A one-dimensional mixture of two Bose gases with contact repulsion

Spinless particles fill an infinite line, with ħ = 1, total density 1 and pair potentials λc δ(x − x′). We bound the ground-state energy per particle, E, at λ = 0.02, 0.2, 1 and 10.

Species | Density | Mass | c with A | c with B
A (boson) | 0.4 | 1 | 6 | 1
B (boson) | 0.6 | 1 | 1 | 6

Bounds on E and e(γ) are rounded outwards (lower ones down, upper ones up). Gaps come from the printed numbers.

A Lieb–Liniger gas of density n, inverse mass μ and coupling g has the energy density μn³e(γ)/2, with γ = g/(μn). Here e rises from γ at weak coupling to π²/3, and is enclosed from its integral equation, at the unrounded γ. The lowest state of any symmetry is bosonic, so this is a lower bound for any set of species that share μ and g. Split H into such pieces, where the μ's of those that hold a species add to at most its 1/mass, and the g's of those that hold a pair to at most its λc. The pieces' energies add to a lower bound.

λ | Piece | n | μ | g | γ | e(γ) ≥ | Energy
0.02 | AB | 1 | 0.21 | 0.02 | 0.0952 | 0.0833520 | 0.00875196
0.02 | A | 0.4 | 0.79 | 0.1 | 0.316 | 0.247348 | 0.00625296
0.02 | B | 0.6 | 0.79 | 0.1 | 0.211 | 0.172717 | 0.01473621
So E ≥ 0.029741.
0.2 | AB | 1 | 0.23 | 0.2 | 0.870 | 0.573582 | 0.065962
0.2 | A | 0.4 | 0.77 | 1 | 3.25 | 1.41482 | 0.034861
0.2 | B | 0.6 | 0.77 | 1 | 2.16 | 1.10603 | 0.091977
So E ≥ 0.1928.
1 | AB | 1 | 0.35 | 1 | 2.86 | 1.313 | 0.2298
1 | A | 0.4 | 0.65 | 5 | 19.2 | 2.705 | 0.0563
1 | B | 0.6 | 0.65 | 5 | 12.8 | 2.477 | 0.1739
So E ≥ 0.460.
10 | AB | 1 | 1 | 10 | 10.0 | 2.310 | 1.1550
So E ≥ 1.155. Unused coupling: AA 50, BB 50.

From above, a group of species shares one Lieb–Liniger wavefunction, with μ averaged over its particles and g over its pairs. Groups that overlap are independent, and add the mean field λc n n′ for each two of their species.

λ | Group | n | μ | g | γ | e(γ) ≤ | Energy
0.02 | A | 0.4 | 1 | 0.12 | 0.300 | 0.23608 | 0.0075546
0.02 | B | 0.6 | 1 | 0.12 | 0.200 | 0.16463 | 0.0177800
Mean field adds 0.0048000, so E ≤ 0.030135.
0.2 | A | 0.4 | 1 | 1.2 | 3.00 | 1.3522 | 0.04327
0.2 | B | 0.6 | 1 | 1.2 | 2.00 | 1.0504 | 0.11344
Mean field adds 0.04800, so E ≤ 0.2048.
1 | A | 0.4 | 1 | 6 | 15.0 | 2.572 | 0.0823
1 | B | 0.6 | 1 | 6 | 10.0 | 2.311 | 0.2496
Mean field adds 0.2400, so E ≤ 0.572.
10 | AB | 1 | 1 | 36 | 36.0 | 2.954 | 1.4770
So E ≤ 1.477.

Method | λ = 0.02 | λ = 0.2 | λ = 1 | λ = 10
E ≥, pieces of one species (0.02 s per λ) | 0.025333 | 0.1567 | 0.331 | 0.444
E ≥, pieces of up to two species (0.03 s) | 0.029741 | 0.1928 | 0.460 | 1.155
E ≤, all independent | 0.030135 | 0.2048 | 0.572 | 2.845
E ≤, one group | 0.032069 | 0.2470 | 0.750 | 1.477
E ≤, all apart | 0.051647 | 0.3667 | 0.960 | 1.541
E ≤, best grouping | 0.030135 | 0.2048 | 0.572 | 1.477
best gap/upper bound | 1.3% | 5.9% | 20% | 22%